Does a stack of six dielectric layers reflect at every angle up to 90°?

An infinite stack of period 1 has thicknesses d = 0.3, 0.05, 0.35, 0.1, 0.05 and 0.15 and permittivities ε = 2, 4, 16, 5, 4 and 16. Let ν be the period over the vacuum wavelength, and λ = (2πν)². Light that has angle θ in vacuum obeys −(p u′)′ = λ w u, with p = 1 and w = ε − sin²θ for TE waves, or p = 1/ε and w = 1 − sin²θ/ε for TM waves. The first gap runs from ν₁ to ν₂. Is any frequency in it for both polarizations and all θ ≤ 90°?

Bounds are rounded outwards (lower ones down, upper ones up). Percentages come from the printed numbers.

As θ grows w falls, so by min–max every edge rises, and only ν₂ at 0° and ν₁ at 90° matter. At 0° the two polarizations have the same bands, so start there with TE. The edges are the two lowest antiperiodic eigenvalues λⱼ = 1/xⱼ, and by Hadamard's theorem the period's transfer matrix has (2 + tr T)/4 = Π(1 − λxⱼ). A layer with r = d/p, m = wd and φ² = λrm multiplies (u, pu′) by [[cos φ, r sin φ/φ], [−λm sin φ/φ, cos φ]]. The running product T is a power series with exact rational coefficients, shown here cut short and rounded:

through layer | r | m | T₁₁ | T₁₂ | T₂₁ | T₂₂
1 | 0.3 | 0.6 | 1 − 0.09λ + 0.00135λ² | 0.3 − 0.009λ | −0.6λ + 0.018λ² | 1 − 0.09λ + 0.00135λ²
2 | 0.05 | 0.2 | 1 − 0.125λ + 0.0027542λ² | 0.35 − 0.015083λ | −0.8λ + 0.039333λ² | 1 − 0.155λ + 0.0037042λ²
3 | 0.35 | 5.6 | 1 − 1.385λ + 0.39055λ² | 0.7 − 0.52667λ | −6.4λ + 3.3527λ² | 1 − 3.095λ + 1.0404λ²
4 | 0.1 | 0.5 | 1 − 2.05λ + 0.76588λ² | 0.8 − 0.8545λ | −6.9λ + 4.2093λ² | 1 − 3.47λ + 1.3841λ²
5 | 0.05 | 0.2 | 1 − 2.4λ + 0.98718λ² | 0.85 − 1.0321λ | −7.1λ + 4.6542λ² | 1 − 3.635λ + 1.5727λ²
6 | 0.15 | 2.4 | 1 − 3.645λ + 2.1866λ² | 1 − 1.7393λ | −9.5λ + 11.836λ² | 1 − 5.855λ + 4.8318λ²

The full, unrounded product has
(2 + tr T)/4 ≈ 1 − 2.375 λ + 1.754590 λ² − 0.4950666 λ³ + 0.07299473 λ⁴ − 0.006623940 λ⁵ + …

The xⱼ are the Green's operator's eigenvalues, all positive, and Newton's identities give its traces sₙ = Σ xⱼⁿ:
s₁ = Σr Σm/4 = 1×9.5/4 = 2.375
s₂ ≈ 2.375 s₁ − 1.754590 × 2 ≈ 2.131445
s₃ ≈ 2.375 s₂ − 1.754590 s₁ + 0.4950666 × 3 ≈ 2.380230
s₄ ≈ 2.375 s₃ − 1.754590 s₂ + 0.4950666 s₁ − 0.07299473 × 4 ≈ 2.797038
s₅ ≈ 2.375 s₄ − 1.754590 s₃ + 0.4950666 s₂ − 0.07299473 s₁ + 0.006623940 × 5 ≈ 3.381602

Since x₁ ≤ s₁, ν₁ ≥ 0.103 (Lyapunov, Krein). The ratio sₙ/sₙ₋₁ bounds x₁ from below, being a weighted mean of the xⱼ. Likewise the roots of (s₃ − xs₂)(s₅ − xs₄) = (s₄ − xs₃)² are Ritz values, and bound x₁ and x₂ from below. From these s₂ to s₅, x² − 1.85697x + 0.761446 ≈ 0, so x₁ ≥ 1.2457 and x₂ ≥ 0.611. Each leaves less of s₅ for the other: x₁⁵ + x₂⁵ ≤ s₅, with x₂ ≤ x₁, gives x₁ ≤ 1.2695 and x₂ ≤ 0.825. The exact traces confirm all four. Without rounding, in terms of ν = 1/(2π√x), and ending at other traces, against a true gap of about 0.045885 (uncertified, from the roots of 2 + tr T):

last trace | ν₁ | ν₂ | share of the gap proved
1 | ≥ 0.103 | ≥ 0.146 | none
2 | [0.131, 0.169] | ≥ 0.156 | none
3 | [0.137, 0.151] | ≥ 0.159 | 17.4%
4 | [0.1399, 0.1460] | [0.163, 0.337] | 37.0%
5 | [0.1412, 0.1426] | [0.175, 0.204] | 70.6%
6 | [0.14167, 0.14182] | [0.1845, 0.1899] | 93.0%
7 | [0.141724, 0.141738] | [0.18706, 0.18797] | 98.8%
8 | [0.1417289, 0.1417303] | [0.18752, 0.18768] | 99.8%
9 | [0.1417294, 0.1417296] | [0.187598, 0.187625] | 99.96%

For TM at 90°:

through layer | r | m | T₁₁ | T₁₂ | T₂₁ | T₂₂
1 | 0.6 | 0.15 | 1 − 0.045λ + 0.0003375λ² | 0.6 − 0.009λ | −0.15λ + 0.00225λ² | 1 − 0.045λ + 0.0003375λ²
2 | 0.2 | 0.0375 | 1 − 0.07875λ + 0.00099609λ² | 0.8 − 0.0205λ | −0.1875λ + 0.0045469λ² | 1 − 0.07125λ + 0.00087422λ²
3 | 5.6 | 0.328125 | 1 − 2.0475λ + 0.56106λ² | 6.4 − 2.8695λ | −0.515625λ + 0.30314λ² | 1 − 1.2525λ + 0.29414λ²
4 | 0.5 | 0.08 | 1 − 2.3253λ + 0.75536λ² | 6.9 − 3.6271λ | −0.595625λ + 0.47779λ² | 1 − 1.7845λ + 0.55223λ²
5 | 0.2 | 0.0375 | 1 − 2.4482λ + 0.85979λ² | 7.1 − 4.0101λ | −0.633125λ + 0.56727λ² | 1 − 2.047λ + 0.69526λ²
6 | 2.4 | 0.140625 | 1 − 4.1364λ + 2.7246λ² | 9.5 − 10.256λ | −0.77375λ + 1.0263λ² | 1 − 3.2142λ + 1.6655λ²

The full, unrounded product has
(2 + tr T)/4 ≈ 1 − 1.83765625 λ + 1.097525 λ² − 0.2564571 λ³ + 0.03164328 λ⁴ − 0.002411862 λ⁵ + …

s₁ = Σr Σm/4 = 9.5×0.77375/4 = 1.83765625
s₂ ≈ 1.83765625 s₁ − 1.097525 × 2 ≈ 1.181930
s₃ ≈ 1.83765625 s₂ − 1.097525 s₁ + 0.2564571 × 3 ≈ 0.9244787
s₄ ≈ 1.83765625 s₃ − 1.097525 s₂ + 0.2564571 s₁ − 0.03164328 × 4 ≈ 0.7463832
s₅ ≈ 1.83765625 s₄ − 1.097525 s₃ + 0.2564571 s₂ − 0.03164328 s₁ + 0.002411862 × 5 ≈ 0.6139814

From these s₂ to s₅, x² − 1.29645x + 0.382557 ≈ 0, so x₁ ≥ 0.84223 and x₂ ≥ 0.454. Then x₁ ≤ 0.90128 and x₂ ≤ 0.718. The exact traces confirm all four. Without rounding, in terms of ν = 1/(2π√x), and ending at other traces, against a true gap of about 0.029841:

last trace | ν₁ | ν₂ | share of the gap proved
1 | ≥ 0.117 | ≥ 0.166 | none
2 | [0.152, 0.199] | ≥ 0.181 | none
3 | [0.161, 0.180] | ≥ 0.182 | 6.70%
4 | [0.165, 0.177] | [0.184, 0.475] | 23.5%
5 | [0.1676, 0.1735] | [0.187, 0.237] | 45.2%
6 | [0.1696, 0.1708] | [0.1957, 0.2045] | 83.4%
7 | [0.17011, 0.17024] | [0.1992, 0.2007] | 97.0%
8 | [0.170162, 0.170176] | [0.19989, 0.20010] | 99.6%
9 | [0.1701672, 0.1701688] | [0.199990, 0.200022] | 99.9%

So ν₁ at 90° lies in [0.1701672, 0.1701688] for TM, and nine traces likewise put it in [0.14771, 0.14772] for TE, against [0.187598, 0.187625] for ν₂ at 0°. Hence 0.1701688 < ν < 0.187598 is in the gap throughout, which is 38% of the gap proved at 0°.